Frustrating spins 1/2 and 1 on a polyhedron of 6 triangles and 2 quadrilaterals

Sites 1, 2, 3, 5, 6, 7 have spin s = 1/2; site 4 has spin s = 1. H = Σ J Sᵢ·Sⱼ over 13 bonds:
J = 4 on 1–2, 2–3, 2–5, 3–7, 5–7, 6–7
J = −1 on 4–5
J = x on 1–4, 1–5, 2–7, 3–4, 4–6, 5–6
As x rises from 0, bound the first point x* at which the ground state's total spin changes.

Bounds are rounded outwards (lower ones down, upper ones up), and the intercepts and slopes of the states' lines are rounded up. Percentages come from the printed bounds.

Write H = A + xB. For x ≤ 0, Lieb–Mattis applies to the sublattices {1,3,4,5,6} and {2,7}, of spins 4×1/2 + 1 = 3 and 2×1/2 = 1, so S = 2. Let E be the lowest energy with S = 2, and F that of the other 4 sectors. Certified diagonalization (<0.1 s) gives, at x = 0:
S | multiplets | energy ≥ | slope ⟨B⟩ ≤
0 | 9 | −9.216 | −1.714
1 | 19 | −9.603 | −0.619
2 | 15 | −10.164 | 1.818
3 | 6 | −3.825 | 2.005
4 | 1 | 5.499 | 2.251

Split B into solvable pieces, with S(…) summing spins:
  S₄·S(1,3,6) ≥ −1×(3/2 + 1) = −2.5
  S₅·S(1,6) ≥ −(1/2)×(1 + 1) = −1
  S₂·S₇ ≥ −(1/2)×(1/2 + 1) = −0.75
So B ≥ −2.5 − 1 − 0.75 = −4.25. By Weyl, F ≥ −9.603 − 4.25x while E's state at x = 0 gives E ≤ −10.163 + 1.818x, so x* ≥ 0.56/6.068 ≥ 0.0922.

E and F are concave, so they lie above their chords and below their states' lines ⟨A⟩ + x⟨B⟩. The spin holds while one of E's lines is under F's chords, and has changed once one of F's lines is under E's chords. A coarse scan first finds the spin changed at x = 0.5, so start there.
x = 0.5: E ≥ −9.289 with line −10.124 + 1.674x, and F ≥ −10.088 (S = 0) with line −9.2 − 1.773x.
  −10.163 + 1.818x minus F's chord is −0.56 at 0 and 0.834 at 0.5, so x* ≥ 0.5×0.56/1.394 ≥ 0.200.
  S = 1's line from x = 0, −9.602 − 0.619x, minus E's chord is 0.562 at 0 and −0.6225 at 0.5, so x* ≤ 0.5×0.562/1.1845 ≤ 0.238.
x = 0.22: E ≥ −9.77 with line −10.157 + 1.762x, and F ≥ −9.745 (S = 1) with line −9.597 − 0.67x.
  [0, 0.22] is safe: at worst, at 0.22, −9.769 < −9.745.
  −10.157 + 1.762x minus F's chord is −0.02436 at 0.22 and 0.812 at 0.5, so x* ≥ 0.22 + 0.28×0.02436/0.83636 ≥ 0.2281.
  −9.597 − 0.67x minus E's chord is 0.0256 at 0.22 and −0.643 at 0.5, so x* ≤ 0.22 + 0.28×0.0256/0.6686 ≤ 0.2308.
x = 0.232: E ≥ −9.7485 with line −10.1563 + 1.7583x, and F ≥ −9.7527 (S = 1) with line −9.5965 − 0.6727x.
  −10.1563 + 1.7583x minus F's chord is −0.024474 at 0.22 and 0.0043256 at 0.232, so x* ≥ 0.22 + 0.012×0.024474/0.0287996 ≥ 0.2301.
  −9.5965 − 0.6727x minus E's chord is 0.025506 at 0.22 and −0.0040664 at 0.232, so x* ≤ 0.22 + 0.012×0.025506/0.0295724 ≤ 0.2304.

So 0.2301 ≤ x* ≤ 0.2304. The width is 0.13% of the lower end, and Weyl's bound reached 40% of that end. To first order in x, S = 1 would cross at (−9.603 + 10.164)/(1.818 + 0.619) ≈ 0.230. Classical spins start to cant near 0.232. Further diagonalization finds a ground state with S = 1 at x = 0.231; S = 0 at x = 0.5, 1, 1.5, 2, 3, 5 and 10.